# Completing a square for each off-diagonal term: one C–N π bond and two lone pairs of dimethylformamide with its C4–O bond stretched to 1.80 Å

Dimethylformamide (C₃H₇NO, SMILES CN(C)C=O, with its heavy atoms numbered from the left), with its C4–O bond stretched from 1.21 to 1.80 Å. Its heavy atoms lie in the xy plane. Bond lengths in Å: N–C4 1.34. We keep 6 electrons in 4 localized RHF/6-31G orbitals, and freeze the other 34. Filled in the mean field: 1 = πz(N–C4), 2 = p(O), 3 = pz(O). Empty: 4 = πz*(N–C4). Only the repulsion integrals that round to at least 40 millihartree in size are kept, and the mean field of the others is included in h.

H = Σ h_pq E_pq + ½ Σ (pq|rs) (E_pq E_rs − δ_qr E_ps), where E_pq = a†_p↑ a_q↑ + a†_p↓ a_q↓. It is defined by these rounded integrals, in units of 10 millihartree, with h_pq = h_qp and (pq|rs) = (qp|rs) = (rs|pq). Any others are zero.
h11 = −190, h22 = −284, h33 = −282, h44 = −171, h13 = −3, h14 = 5, h34 = −20
(11|11) = 56, (11|22) = 20, (11|33) = 21, (11|44) = 44, (22|22) = 75, (22|33) = 67, (22|44) = 27, (33|33) = 73, (33|44) = 28, (44|44) = 53
(14|14) = 11, (23|23) = 4
(11|14) = 10, (11|34) = −4, (22|14) = −4, (22|34) = 9, (33|14) = −4, (33|34) = 10, (44|14) = −4, (44|34) = −4

Proved bounds are rounded outwards, the gaps between them come from the printed numbers, and a number after “at most” is rounded up. Means, estimates and other approximate numbers below are rounded one at a time, so a list of them can miss its exact total in the last digit, and one that shows as zero may just be small. The bounds and gains that are used to compare choices come from unrounded coefficients, so a proof with rounded ones can differ from them. Choices that are combined are tuned again together, so their gains do not simply add.

The aim is to bound the lowest energy E with three up and three down electrons from below, by using the Cauchy–Schwarz inequality to trade every term that moves electrons for terms that only count them.

## A trial state

H is small enough to diagonalize numerically, so we use the ground state and its energy to choose a short trial state, allowing up to nine configurations and 30 determinants in all. For an upper bound, mix these configurations, where |2220⟩ means a†_1↑ a†_1↓ a†_2↑ a†_2↓ a†_3↑ a†_3↓ acting on the vacuum, and so on:
φ1 = |2220⟩
φ2 = |0222⟩
The determinant |2220⟩ has the energy −2·190 − 2·284 − 2·282 + 56 + 75 + 73 + 4·20 + 4·21 + 4·67 − 2·4 = −884. By the Slater–Condon rules, the lower triangle of ⟨φi|H + 884|φj⟩ is
φ1: 0
φ2: 11, 91
Take ψ = 50 φ1 − 6 φ2. Then ⟨ψ|H + 884|ψ⟩ = −3324 and ⟨ψ|ψ⟩ = 2536, so E ≤ −884 − 3324/2536 ≤ −885.31.

## The terms to pay for

Write a1 = a_1↑ and b1 = a_1↓, x1 = a1†a1 and y1 = b1†b1 for their occupations, x1′ = 1 − x1, and so on. Let D be the part of H that is diagonal in these occupations. The ground state can be taken even or odd under reversing all spins. Then a term and its mirror image have the same mean, so we add their coefficients, and we average over each determinant and its mirror image. Measured from −884, D has the values
|2220⟩ 0, |22↑↓⟩ 25, |2↑2↓⟩ 28, |↑22↓⟩ 35, |↑2↓2⟩ 62, |↑↓22⟩ 65, |0222⟩ 91, |2↑↓2⟩ 118, |2202⟩ 120, |2022⟩ 130

The amplitude of a single hop can depend on the other occupations. Wherever the hop can act, we can rewrite it by using x + x′ = 1 and the fixed numbers of electrons: the x′ add up to 1 and the y′ add up to 1. We choose the form whose pieces will be cheapest, which usually means factors that are rarely 1 in ψ:
a3†a1: −6 becomes −6 y1′ − 6 y1
a4†a1: 10 + 20 y1 − 8 x2 − 8 y2 − 8 x3 − 8 y3 − 8 y4 becomes −30 y1′ − 2 y2′ − 2 y3′ − 2 y4′
a4†a3: −40 − 8 x1 − 8 y1 + 18 x2 + 18 y2 + 20 y3 − 8 y4 becomes −26 y2′ − 28 y3′

The rest of H is then Σ t (X + X†), with these terms.

| term | X | t | 2t ⟨X⟩ in ψ |
| --- | --- | --- | --- |
| 1 | a1†b4†b1a4 | 11 | 0.00 |
| 2 | a2†b3†b2a3 | 4 | 0.00 |
| 3 | a3†b3†b2a2 | 4 | 0.00 |
| 4 | a4†b4†b1a1 | 11 | −2.60 |
| 5 | y1a3†a1 | −6 | 0.00 |
| 6 | y1′a3†a1 | −6 | 0.00 |
| 7 | y1′a4†a1 | −30 | 0.00 |
| 8 | y2′a4†a1 | −2 | 0.00 |
| 9 | y3′a4†a1 | −2 | 0.00 |
| 10 | y4′a4†a1 | −2 | 0.00 |
| 11 | y2′a4†a3 | −26 | 0.00 |
| 12 | y3′a4†a3 | −28 | 0.00 |

## Choosing how to factor each term

If X = ±A†B, and α and β are positive with αβ ≥ t², then
α A†A + β B†B + t (X + X†) = (αA ± tB)†(αA ± tB)/α + (β − t²/α) B†B ≥ 0.
So the term can be traded for −α A†A − β B†B, which is diagonal. In a state where these two have the means p and q, the best ratio is α/β = q/p, and the trade costs 2|t| √(pq). We want the factoring with the smallest pq, among those with at most two fermion operators in each factor. To estimate p and q, use ψ, adding 0.001 to the probability of every determinant, without normalizing again, so that none is free.

Term 1, a1†b4†b1a4:
(b4a1)†(b1a4): ⟨x1y4⟩ ≈ 0.009 and ⟨x4y1⟩ ≈ 0.009, which costs about 0.20
−(b1†a1)†(b4†a4): ⟨x1y1′⟩ ≈ 0.003 and ⟨x4y4′⟩ ≈ 0.003, which costs about 0.07
(a4†a1)†(b4†b1): ⟨x1x4′⟩ ≈ 0.990 and ⟨y1y4′⟩ ≈ 0.990, which costs about 21.78
(b1†b4)†(a1†a4): ⟨y1′y4⟩ ≈ 0.018 and ⟨x1′x4⟩ ≈ 0.018, which costs about 0.40
−(a4†b4)†(a1†b1): ⟨x4′y4⟩ ≈ 0.003 and ⟨x1′y1⟩ ≈ 0.003, which costs about 0.07
(a4†b1†)†(a1†b4†): ⟨x4′y1′⟩ ≈ 0.001 and ⟨x1′y4′⟩ ≈ 0.001, which costs about 0.02
Take (a4†b1†)†(a1†b4†).

Term 4, a4†b4†b1a1:
(b4a4)†(b1a1): ⟨x4y4⟩ ≈ 0.0232 and ⟨x1y1⟩ ≈ 0.9948, which costs about 3.34
−(b1†a4)†(b4†a1): ⟨x4y1′⟩ ≈ 0.0172 and ⟨x1y4′⟩ ≈ 0.9888, which costs about 2.87
(a1†a4)†(b4†b1): ⟨x1′x4⟩ ≈ 0.0182 and ⟨y1y4′⟩ ≈ 0.9898, which costs about 2.95
(b1†b4)†(a4†a1): ⟨y1′y4⟩ ≈ 0.0182 and ⟨x1x4′⟩ ≈ 0.9898, which costs about 2.95
−(a1†b4)†(a4†b1): ⟨x1′y4⟩ ≈ 0.0172 and ⟨x4′y1⟩ ≈ 0.9888, which costs about 2.87
(a1†b1†)†(a4†b4†): ⟨x1′y1′⟩ ≈ 0.0152 and ⟨x4′y4′⟩ ≈ 0.9868, which costs about 2.69
Take (a1†b1†)†(a4†b4†).

Term 7, y1′a4†a1:
(b1†a4)†(b1†a1): ⟨x4y1′⟩ ≈ 0.017 and ⟨x1y1′⟩ ≈ 0.003, which costs about 0.43
−(a1†b1†)†(a4†b1†): ⟨x1′y1′⟩ ≈ 0.015 and ⟨x4′y1′⟩ ≈ 0.001, which costs about 0.23
(y1′)†(a4†a1): ⟨y1′⟩ ≈ 0.0182 and ⟨x1x4′⟩ ≈ 0.9898, which costs about 8.05
(a1†a4)†(y1′): ⟨x1′x4⟩ ≈ 0.0182 and ⟨y1′⟩ ≈ 0.0182, which costs about 1.09
Take −(a1†b1†)†(a4†b1†).

Term 11, y2′a4†a3:
(b2†a4)†(b2†a3): ⟨x4y2′⟩ ≈ 0.003 and ⟨x3y2′⟩ ≈ 0.003, which costs about 0.16
−(a3†b2†)†(a4†b2†): ⟨x3′y2′⟩ ≈ 0.001 and ⟨x4′y2′⟩ ≈ 0.001, which costs about 0.05
(y2′)†(a4†a3): ⟨y2′⟩ ≈ 0.004 and ⟨x3x4′⟩ ≈ 0.990, which costs about 3.27
(a3†a4)†(y2′): ⟨x3′x4⟩ ≈ 0.004 and ⟨y2′⟩ ≈ 0.004, which costs about 0.21
Take −(a3†b2†)†(a4†b2†).

## Balancing the squares

Factor the other terms by the same rule. The bound will be the lowest value of what is left of D, so no determinant may be lowered too far. Each proof is tuned with a small margin for rounding and a slight preference for small α and β, which can lower its bound a little. With the ratios that suit ψ, |↑22↓⟩ would be left at about −68.9. Shifting the ratios numerically, to make the lowest value as high as possible, gives these.

| term | t | X | α A†A | β B†B | slack in ψ |
| --- | --- | --- | --- | --- | --- |
| 1 | 11 | (a4†b1†)†(a1†b4†) | 11 x4′y1′ | 11 x1′y4′ | 0.00 |
| 2 | 4 | (a3†b2†)†(a2†b3†) | 4 x3′y2′ | 4 x2′y3′ | 0.00 |
| 3 | 4 | (a2†b2†)†(a3†b3†) | 4 x2′y2′ | 4 x3′y3′ | 0.00 |
| 4 | 11 | (a1†b1†)†(a4†b4†) | 67.5 x1′y1′ | 1.8 x4′y4′ | 0.13 |
| 5 | −6 | −(a1†b1)†(a3†b1) | 0.93 x1′y1 | 39 x3′y1 | 0.00 |
| 6 | −6 | −(a1†b1†)†(a3†b1†) | 0.39 x1′y1′ | 94 x3′y1′ | 0.01 |
| 7 | −30 | −(a1†b1†)†(a4†b1†) | 24.94 x1′y1′ | 36.1 x4′y1′ | 0.35 |
| 8 | −2 | −(a1†b2†)†(a4†b2†) | 2 x1′y2′ | 2 x4′y2′ | 0.00 |
| 9 | −2 | −(a1†b3†)†(a4†b3†) | 4.02 x1′y3′ | x4′y3′ | 0.00 |
| 10 | −2 | −(a1†b4†)†(a4†b4†) | 14 x1′y4′ | 0.29 x4′y4′ | 0.29 |
| 11 | −26 | −(a3†b2†)†(a4†b2†) | 26 x3′y2′ | 26 x4′y2′ | 0.00 |
| 12 | −28 | −(a3†b3†)†(a4†b3†) | 56.3 x3′y3′ | 13.93 x4′y3′ | 0.00 |

What is left of D is
|2220⟩ −2.09, |22↑↓⟩ −1.965, |2↑2↓⟩ 14, |↑22↓⟩ −1.515, |↑2↓2⟩ 12.525, |↑↓22⟩ 63.535, |0222⟩ −1.83, |2↑↓2⟩ 81.5, |2202⟩ 20.7, |2022⟩ 126
Its lowest value gives E ≥ −884 − 2.09 = −886.09. That is at most 0.78 below the upper bound. The slacks in the table account for 0.78, and determinants that are left above the lowest for 0.00.

## Looking for better squares

No ratios can do much better with these squares, because they can't rule out a mixture of determinants with about these probabilities, each including its mirror image, in which the terms lower the energy by as much as the squares allow:
|2220⟩ 0.941, |22↑↓⟩ 0.00058, |↑22↓⟩ 0.034, |↑2↓2⟩ 0.00012, |0222⟩ 0.025, |2202⟩ 0.000037
These are rounded, and any under 0.000001 are left out, so they may not add up to exactly 1.

A new square can help only if it rules that mixture out.
- Another factoring can help only if its pq is smaller for the mixture.
- Putting 1 = a†a + aa† between A† and B, for any spin orbital, gives factors with one more fermion operator, which lower fewer determinants.
- A square of two products lets its term lower the energy, whatever its sign in ψ. If the term doesn't really lower the energy, add a third product that cancels the other two on ψ. Its cross terms change other terms' coefficients.

For each term, we scan all the other factorings, and all the ways to insert 1 just once in its present factoring, to find which cost least for the mixture. We also scan the terms' factors for a third product that cancels well. The candidates are the most promising few of each kind, judged by their costs and by the terms' signs in ψ.

With the best unrounded ratios, the squares so far give about −886.05. Here are the candidates that the scan picks, with costs from the unrounded probabilities, and each with the rise from that when all the ratios are balanced again (computed, not proved).
1. Factor some of term 2 as −(b2†a2)†(b3†a3). Its cost for the mixture goes from 0.00 to 0.00. Rise: 0.00.
2. Factor some of term 3 as −(b2†a3)†(b3†a2). Its cost for the mixture goes from 0.00 to 0.00. Rise: 0.00.
3. Insert y3 + y3′ in term 5, for −(a1†b3b1)†(a3†b3b1) − (a1†b3†b1)†(a3†b3†b1). Its cost for the mixture goes from 0.03 to 0.03. Rise: 0.00.
4. Square a1†b1† + a4†b1† + 0.12 a4†b4† for term 7. That term's full cost for the mixture is 1.22, and it contributes 0.00 in ψ. Rise: 0.65.
We add them in turn, largest rise first, and keep up to four that each gain more than 0.03 plus 6% of the gap to the upper bound, both alone and on top of those already kept. If together they close less than 15% of that gap, we keep none.
Take candidate 4, for a bound of about −885.40.

We scan again, and try three candidates, but none raises the bound by as much as 0.01 (computed, not proved).

## The improved proof

With |A|² = A†A, subtract
16.7|a1†b1† + a4†b1† + 0.12 a4†b4†|², which takes 16.7 x1′y1′ + 16.7 x4′y1′ + 0.24048 x4′y4′ from D
That leaves t = 8.996 for term 4, t = −13.3 for term 7 and t = 0.004 for term 10.

| term | t | X | α A†A | β B†B | slack in ψ |
| --- | --- | --- | --- | --- | --- |
| 1 | 11 | (a4†b1†)†(a1†b4†) | 11 x4′y1′ | 11 x1′y4′ | 0.00 |
| 2 | 4 | (a3†b2†)†(a2†b3†) | 4 x3′y2′ | 4 x2′y3′ | 0.00 |
| 3 | 4 | (a2†b2†)†(a3†b3†) | 4 x2′y2′ | 4 x3′y3′ | 0.00 |
| 4 | 8.996 | (a1†b1†)†(a4†b4†) | 69.5 x1′y1′ | 1.17 x4′y4′ | 0.01 |
| 5 | −6 | −(a1†b1)†(a3†b1) | 1.34 x1′y1 | 26.9 x3′y1 | 0.00 |
| 6 | −6 | −(a1†b1†)†(a3†b1†) | 0.48 x1′y1′ | 76 x3′y1′ | 0.01 |
| 7 | −13.3 | −(a1†b1†)†(a4†b1†) | 5.46 x1′y1′ | 32.4 x4′y1′ | 0.08 |
| 8 | −2 | −(a1†b2†)†(a4†b2†) | 2 x1′y2′ | 2 x4′y2′ | 0.00 |
| 9 | −2 | −(a1†b3†)†(a4†b3†) | 2.33 x1′y3′ | 1.72 x4′y3′ | 0.00 |
| 10 | 0.004 | −(a1†b4†)†(a4†b4†) | 0.07 x1′y4′ | 0.01 x4′y4′ | 0.01 |
| 11 | −26 | −(a3†b2†)†(a4†b2†) | 26 x3′y2′ | 26 x4′y2′ | 0.00 |
| 12 | −28 | −(a3†b3†)†(a4†b3†) | 32.6 x3′y3′ | 24.05 x4′y3′ | 0.00 |

What is left of D is
|2220⟩ −1.42048, |22↑↓⟩ −1.335, |2↑2↓⟩ 14, |↑22↓⟩ −1.255, |↑2↓2⟩ 22.165, |↑↓22⟩ 63.33, |0222⟩ −1.14, |2↑↓2⟩ 87.55, |2202⟩ 56.5, |2022⟩ 126
Its lowest value gives E ≥ −884 − 1.42048 = −885.42048. That is at most 0.12 below the upper bound. The slacks in the table account for 0.11, the squares of three products for 0.00, and determinants that are left above the lowest for 0.00. Rounding accounts for the remaining 0.01.

## Result

So, rounding outwards, −885.43 ≤ E ≤ −885.31 is proved for this Hamiltonian. The window is 0.12 wide (about 1.2 millihartree), against the 1.31 by which the upper bound lies below the lowest determinant. Diagonalizing in floating point gives E ≈ −885.34, which isn't part of the proof.

# The same method for 6 electrons in 4 orbitals of dimethylformamide

Dimethylformamide (C₃H₇NO, SMILES CN(C)C=O, with its heavy atoms numbered from the left). Its heavy atoms lie in the xy plane. Bond lengths in Å: N–C4 1.34; C4–O 1.21. We keep 6 electrons in 4 localized RHF/6-31G orbitals, and freeze the other 34. Filled in the mean field: 1 = pz(N), 2 = p(O), 3 = πz(C4–O). Empty: 4 = πz*(N–C4–O). Only the repulsion integrals that round to at least 40 millihartree in size are kept, and the mean field of the others is included in h.

H = Σ h_pq E_pq + ½ Σ (pq|rs) (E_pq E_rs − δ_qr E_ps), where E_pq = a†_p↑ a_q↑ + a†_p↓ a_q↓. It is defined by these rounded integrals, in units of 10 millihartree, with h_pq = h_qp and (pq|rs) = (qp|rs) = (rs|pq). Any others are zero.
h11 = −211, h22 = −289, h33 = −283, h44 = −216, h13 = −9, h14 = 16, h34 = −30
(11|11) = 60, (11|22) = 25, (11|33) = 27, (11|44) = 38, (22|22) = 73, (22|33) = 59, (22|44) = 44, (33|33) = 60, (33|44) = 48, (44|44) = 52
(14|14) = 7, (34|34) = 13
(11|14) = 10, (11|34) = −6, (22|14) = −6, (22|34) = 15, (33|14) = −7, (33|34) = 11, (44|14) = −5

The aim is to bound the lowest energy E with three up and three down electrons from below, by using the Cauchy–Schwarz inequality to trade every term that moves electrons for terms that only count them.

## A trial state

H is small enough to diagonalize numerically, so we use the ground state and its energy to choose a short trial state, allowing up to nine configurations and 30 determinants in all. For an upper bound, mix these configurations, where |↑2↓2⟩ means a†_1↑ a†_2↑ a†_2↓ a†_3↓ a†_4↑ a†_4↓ acting on the vacuum, and so on:
φ1 = |2220⟩
φ2 = |2202⟩
φ3 = |0222⟩
φ4 = |↑2↓2⟩ − |↓2↑2⟩
φ5 = |↑22↓⟩ − |↓22↑⟩
The determinant |2220⟩ has the energy −2·211 − 2·289 − 2·283 + 60 + 73 + 60 + 4·25 + 4·27 + 4·59 = −929. By the Slater–Condon rules, the lower triangle of ⟨φi|H + 929|φj⟩ is
φ1: 0
φ2: 13, 96
φ3: 7, 0, 116
φ4: 0, −18, −18, 146
φ5: 0, 0, −30, −10, 94
Take ψ = 100 φ1 − 14 φ2 − 7 φ3 − 3 φ4 − 2 φ5. Then ⟨ψ|H + 929|ψ⟩ = −23238 and ⟨ψ|ψ⟩ = 10271, so E ≤ −929 − 23238/10271 ≤ −931.26.

## The terms to pay for

The ground state can be taken even or odd under reversing all spins. Then a term and its mirror image have the same mean, so we add their coefficients, and we average over each determinant and its mirror image. Measured from −929, D has the values
|2220⟩ 0, |2↑2↓⟩ 28, |22↑↓⟩ 40, |↑22↓⟩ 40, |↑↓22⟩ 63, |↑2↓2⟩ 73, |2↑↓2⟩ 87, |2022⟩ 93, |2202⟩ 96, |0222⟩ 116

The amplitude of a single hop can depend on the other occupations. Wherever the hop can act, we can rewrite it by using x + x′ = 1 and the fixed numbers of electrons: the x′ add up to 1 and the y′ add up to 1. We choose the form whose pieces will be cheapest, which usually means factors that are rarely 1 in ψ:
a3†a1: −18 becomes −18 y1′ − 18 y2′ − 18 y3′ − 18 y4′
a4†a1: 32 + 20 y1 − 12 x2 − 12 y2 − 14 x3 − 14 y3 − 10 y4 becomes −30 y1′ + 2 y2′ + 4 y3′
a4†a3: −60 − 12 x1 − 12 y1 + 30 x2 + 30 y2 + 22 y3 becomes 10 y1′ − 32 y2′ − 24 y3′ − 2 y4′

The rest of H is then Σ t (X + X†), with these terms.

| term | X | t | 2t ⟨X⟩ in ψ |
| --- | --- | --- | --- |
| 1 | a1†b4†b1a4 | 7 | 0.01 |
| 2 | a3†b4†b3a4 | 13 | 0.00 |
| 3 | a4†b4†b1a1 | 7 | −0.95 |
| 4 | a4†b4†b3a3 | 13 | −3.54 |
| 5 | y1′a3†a1 | −18 | −0.07 |
| 6 | y2′a3†a1 | −18 | 0.00 |
| 7 | y3′a3†a1 | −18 | −0.15 |
| 8 | y4′a3†a1 | −18 | 0.00 |
| 9 | y1′a4†a1 | −30 | −0.08 |
| 10 | y2′a4†a1 | 2 | 0.00 |
| 11 | y3′a4†a1 | 4 | 0.00 |
| 12 | y1′a4†a3 | 10 | −0.01 |
| 13 | y2′a4†a3 | −32 | 0.00 |
| 14 | y3′a4†a3 | −24 | 0.00 |
| 15 | y4′a4†a3 | −2 | 0.00 |

## Choosing how to factor each term

Term 2, a3†b4†b3a4:
(b4a3)†(b3a4): ⟨x3y4⟩ ≈ 0.015 and ⟨x4y3⟩ ≈ 0.015, which costs about 0.39
−(b3†a3)†(b4†a4): ⟨x3y3′⟩ ≈ 0.004 and ⟨x4y4′⟩ ≈ 0.003, which costs about 0.09
(a4†a3)†(b4†b3): ⟨x3x4′⟩ ≈ 0.978 and ⟨y3y4′⟩ ≈ 0.978, which costs about 25.43
(b3†b4)†(a3†a4): ⟨y3′y4⟩ ≈ 0.024 and ⟨x3′x4⟩ ≈ 0.024, which costs about 0.62
−(a4†b4)†(a3†b3): ⟨x4′y4⟩ ≈ 0.003 and ⟨x3′y3⟩ ≈ 0.004, which costs about 0.09
(a4†b3†)†(a3†b4†): ⟨x4′y3′⟩ ≈ 0.001 and ⟨x3′y4′⟩ ≈ 0.001, which costs about 0.03
Take (a4†b3†)†(a3†b4†).

Term 3, a4†b4†b1a1:
(b4a4)†(b1a1): ⟨x4y4⟩ ≈ 0.0346 and ⟨x1y1⟩ ≈ 1.0017, which costs about 2.61
−(b1†a4)†(b4†a1): ⟨x4y1′⟩ ≈ 0.00865 and ⟨x1y4′⟩ ≈ 0.97662, which costs about 1.29
(a1†a4)†(b4†b1): ⟨x1′x4⟩ ≈ 0.01004 and ⟨y1y4′⟩ ≈ 0.97800, which costs about 1.39
(b1†b4)†(a4†a1): ⟨y1′y4⟩ ≈ 0.01004 and ⟨x1x4′⟩ ≈ 0.97800, which costs about 1.39
−(a1†b4)†(a4†b1): ⟨x1′y4⟩ ≈ 0.00865 and ⟨x4′y1⟩ ≈ 0.97662, which costs about 1.29
(a1†b1†)†(a4†b4†): ⟨x1′y1′⟩ ≈ 0.0058 and ⟨x4′y4′⟩ ≈ 0.9746, which costs about 1.05
Take (a1†b1†)†(a4†b4†).

Term 4, a4†b4†b3a3:
(b4a4)†(b3a3): ⟨x4y4⟩ ≈ 0.0346 and ⟨x3y3⟩ ≈ 0.9882, which costs about 4.81
−(b3†a4)†(b4†a3): ⟨x4y3′⟩ ≈ 0.02296 and ⟨x3y4′⟩ ≈ 0.97700, which costs about 3.89
(a3†a4)†(b4†b3): ⟨x3′x4⟩ ≈ 0.024 and ⟨y3y4′⟩ ≈ 0.978, which costs about 3.98
(b3†b4)†(a4†a3): ⟨y3′y4⟩ ≈ 0.024 and ⟨x3x4′⟩ ≈ 0.978, which costs about 3.98
−(a3†b4)†(a4†b3): ⟨x3′y4⟩ ≈ 0.02296 and ⟨x4′y3⟩ ≈ 0.97700, which costs about 3.89
(a3†b3†)†(a4†b4†): ⟨x3′y3′⟩ ≈ 0.0201 and ⟨x4′y4′⟩ ≈ 0.9746, which costs about 3.64
Take (a3†b3†)†(a4†b4†).

Term 13, y2′a4†a3:
(b2†a4)†(b2†a3): ⟨x4y2′⟩ ≈ 0.003 and ⟨x3y2′⟩ ≈ 0.003, which costs about 0.19
−(a3†b2†)†(a4†b2†): ⟨x3′y2′⟩ ≈ 0.001 and ⟨x4′y2′⟩ ≈ 0.001, which costs about 0.06
(y2′)†(a4†a3): ⟨y2′⟩ ≈ 0.004 and ⟨x3x4′⟩ ≈ 0.978, which costs about 4.00
(a3†a4)†(y2′): ⟨x3′x4⟩ ≈ 0.024 and ⟨y2′⟩ ≈ 0.004, which costs about 0.63
Take −(a3†b2†)†(a4†b2†).

Term 14, y3′a4†a3:
(b3†a4)†(b3†a3): ⟨x4y3′⟩ ≈ 0.0230 and ⟨x3y3′⟩ ≈ 0.0039, which costs about 0.45
−(a3†b3†)†(a4†b3†): ⟨x3′y3′⟩ ≈ 0.0201 and ⟨x4′y3′⟩ ≈ 0.0010, which costs about 0.22
(y3′)†(a4†a3): ⟨y3′⟩ ≈ 0.024 and ⟨x3x4′⟩ ≈ 0.978, which costs about 7.35
(a3†a4)†(y3′): ⟨x3′x4⟩ ≈ 0.024 and ⟨y3′⟩ ≈ 0.024, which costs about 1.15
Take −(a3†b3†)†(a4†b3†).

## Balancing the squares

Factor the other terms by the same rule. With the ratios that suit ψ, |22↑↓⟩ would be left at about −71.3. Shifting the ratios numerically, to make the lowest value as high as possible, gives these.

| term | t | X | α A†A | β B†B | slack in ψ |
| --- | --- | --- | --- | --- | --- |
| 1 | 7 | (a4†b1†)†(a1†b4†) | 7 x4′y1′ | 7 x1′y4′ | 0.01 |
| 2 | 13 | (a4†b3†)†(a3†b4†) | 13 x4′y3′ | 13 x3′y4′ | 0.00 |
| 3 | 7 | (a1†b1†)†(a4†b4†) | 84 x1′y1′ | 0.59 x4′y4′ | 0.02 |
| 4 | 13 | (a3†b3†)†(a4†b4†) | 76.9 x3′y3′ | 2.2 x4′y4′ | 0.07 |
| 5 | −18 | −(a1†b1†)†(a3†b1†) | 8.25 x1′y1′ | 39.3 x3′y1′ | 0.00 |
| 6 | −18 | −(a1†b2†)†(a3†b2†) | 18 x1′y2′ | 18 x3′y2′ | 0.00 |
| 7 | −18 | −(a1†b3†)†(a3†b3†) | 80.2 x1′y3′ | 4.04 x3′y3′ | 0.00 |
| 8 | −18 | −(a1†b4†)†(a3†b4†) | 31.6 x1′y4′ | 10.26 x3′y4′ | 0.01 |
| 9 | −30 | −(a1†b1†)†(a4†b1†) | 25.87 x1′y1′ | 34.8 x4′y1′ | 0.06 |
| 10 | 2 | −(a1†b2†)†(a4†b2†) | 2 x1′y2′ | 2 x4′y2′ | 0.00 |
| 11 | 4 | −(a1†b3†)†(a4†b3†) | 13.2 x1′y3′ | 1.22 x4′y3′ | 0.01 |
| 12 | 10 | −(a3†b1†)†(a4†b1†) | 18.7 x3′y1′ | 5.35 x4′y1′ | 0.01 |
| 13 | −32 | −(a3†b2†)†(a4†b2†) | 32 x3′y2′ | 32 x4′y2′ | 0.00 |
| 14 | −24 | −(a3†b3†)†(a4†b3†) | 17.84 x3′y3′ | 32.3 x4′y3′ | 0.34 |
| 15 | −2 | −(a3†b4†)†(a4†b4†) | 15 x3′y4′ | 0.27 x4′y4′ | 0.26 |

What is left of D is
|2220⟩ −3.06, |2↑2↓⟩ 11, |22↑↓⟩ −2.39, |↑22↓⟩ −2.875, |↑↓22⟩ 53, |↑2↓2⟩ −2.7, |2↑↓2⟩ 62, |2022⟩ 93, |2202⟩ −2.78, |0222⟩ −2.12
Its lowest value gives E ≥ −929 − 3.06 = −932.06. That is at most 0.80 below the upper bound. The slacks in the table account for 0.79, and determinants that are left above the lowest for 0.01.

## Looking for better squares

No ratios can do much better with these squares, because they can't rule out a mixture of determinants with about these probabilities, each including its mirror image, in which the terms lower the energy by as much as the squares allow:
|2220⟩ 0.927, |22↑↓⟩ 0.029, |↑22↓⟩ 0.0092, |↑2↓2⟩ 0.0026, |2202⟩ 0.026, |0222⟩ 0.0063
These are rounded, and any under 0.000001 are left out, so they may not add up to exactly 1.

With the best unrounded ratios, the squares so far give about −932.01. Here are the candidates that the scan picks, with costs from the unrounded probabilities, and each with the rise from that when all the ratios are balanced again (computed, not proved).
1. Square a4†b1† + a1†b4† + 0.57 a1†b1† for term 1. That term's full cost for the mixture is 0.06, and it contributes 0.01 in ψ. Rise: 0.06.
2. Factor some of term 6 as (b2†a3)†(b2†a1). Its cost for the mixture goes from 0.00 to 0.00. Rise: 0.00.
3. Square a1†b1† + a4†b1† + 2.5 a1†b4† for term 9. That term's full cost for the mixture is 0.32, and it contributes −0.08 in ψ. Rise: 0.05.
4. Factor some of term 10 as (b2†a4)†(b2†a1). Its cost for the mixture goes from 0.00 to 0.00. Rise: 0.00.
5. Square a3†b3† + a4†b3† + 0.14 a4†b4† for term 14. That term's full cost for the mixture is 0.93, and it contributes 0.00 in ψ. Rise: 0.61.
Take candidate 5, for a bound of about −931.40.

What can't be ruled out now is a mixture of determinants with about these probabilities, each including its mirror image, in which the terms lower the energy by as much as the squares allow:
|2220⟩ 0.962, |22↑↓⟩ 0.0058, |↑22↓⟩ 0.0050, |↑2↓2⟩ 0.0019, |2202⟩ 0.020, |0222⟩ 0.0057
These are rounded, and any under 0.000001 are left out, so they may not add up to exactly 1.

With the best unrounded ratios, the squares so far give about −931.40. Here are the candidates that the scan picks, with costs from the unrounded probabilities, and each with the rise from that when all the ratios are balanced again (computed, not proved).
1. Square a4†b1† + a1†b4† + 0.57 a1†b1† for term 1. That term's full cost for the mixture is 0.03, and it contributes 0.01 in ψ. Rise: 0.04.
2. Square a1†b1† + a3†b1† + 2 a4†b1† for term 5. That term's full cost for the mixture is 0.08, and it contributes −0.07 in ψ. Rise: 0.00.
3. Factor some of term 6 as (b2†a3)†(b2†a1). Its cost for the mixture goes from 0.00 to 0.00. Rise: 0.00.
4. Square a1†b1† + a4†b1† + 2.5 a1†b4† for term 9. That term's full cost for the mixture is 0.23, and it contributes −0.08 in ψ. Rise: 0.04.
5. Factor some of term 10 as (b2†a4)†(b2†a1). Its cost for the mixture goes from 0.00 to 0.00. Rise: 0.00.
Take candidate 1, for a bound of about −931.36.

We allow only two rounds, so we stop here.

## The improved proof

With |A|² = A†A, subtract
14.3|a3†b3† + a4†b3† + 0.14 a4†b4†|², which takes 14.3 x3′y3′ + 14.3 x4′y3′ + 0.28028 x4′y4′ from D
7|a4†b1† + a1†b4† + 0.57 a1†b1†|², which takes 7 x4′y1′ + 7 x1′y4′ + 2.2743 x1′y1′ from D
That leaves t = 0 for term 1, t = 10.998 for term 4, t = −22.02 for term 9, t = −9.7 for term 14 and t = 0.002 for term 15.

| term | t | X | α A†A | β B†B | slack in ψ |
| --- | --- | --- | --- | --- | --- |
| 2 | 13 | (a4†b3†)†(a3†b4†) | 13 x4′y3′ | 13 x3′y4′ | 0.00 |
| 3 | 7 | (a1†b1†)†(a4†b4†) | 96 x1′y1′ | 0.52 x4′y4′ | 0.01 |
| 4 | 10.998 | (a3†b3†)†(a4†b4†) | 76.6 x3′y3′ | 1.58 x4′y4′ | 0.00 |
| 5 | −18 | −(a1†b1†)†(a3†b1†) | 7.42 x1′y1′ | 43.7 x3′y1′ | 0.00 |
| 6 | −18 | −(a1†b2†)†(a3†b2†) | 18 x1′y2′ | 18 x3′y2′ | 0.00 |
| 7 | −18 | −(a1†b3†)†(a3†b3†) | 86.4 x1′y3′ | 3.75 x3′y3′ | 0.00 |
| 8 | −18 | −(a1†b4†)†(a3†b4†) | 22.8 x1′y4′ | 14.22 x3′y4′ | 0.01 |
| 9 | −22.02 | −(a1†b1†)†(a4†b1†) | 12.1 x1′y1′ | 40.1 x4′y1′ | 0.01 |
| 10 | 2 | −(a1†b2†)†(a4†b2†) | 2 x1′y2′ | 2 x4′y2′ | 0.00 |
| 11 | 4 | −(a1†b3†)†(a4†b3†) | 6.75 x1′y3′ | 2.38 x4′y3′ | 0.01 |
| 12 | 10 | −(a3†b1†)†(a4†b1†) | 13.3 x3′y1′ | 7.52 x4′y1′ | 0.00 |
| 13 | −32 | −(a3†b2†)†(a4†b2†) | 32 x3′y2′ | 32 x4′y2′ | 0.00 |
| 14 | −9.7 | −(a3†b3†)†(a4†b3†) | 3.43 x3′y3′ | 27.5 x4′y3′ | 0.07 |
| 15 | 0.002 | −(a3†b4†)†(a4†b4†) | 0.03 x3′y4′ | 0.01 x4′y4′ | 0.01 |

What is left of D is
|2220⟩ −2.39028, |2↑2↓⟩ 11, |22↑↓⟩ −2.215, |↑22↓⟩ −2.21, |↑↓22⟩ 53, |↑2↓2⟩ −2.075, |2↑↓2⟩ 62, |2022⟩ 93, |2202⟩ −2.08, |0222⟩ −1.7943
Its lowest value gives E ≥ −929 − 2.39028 = −931.39028. That is at most 0.14 below the upper bound. The slacks in the table account for 0.12, the squares of three products for 0.00, and determinants that are left above the lowest for 0.01. Rounding accounts for the remaining 0.01.

## Result

So, rounding outwards, −931.40 ≤ E ≤ −931.26 is proved for this Hamiltonian. The window is 0.14 wide (about 1.4 millihartree), against the 2.26 by which the upper bound lies below the lowest determinant. Diagonalizing in floating point gives E ≈ −931.28, which isn't part of the proof.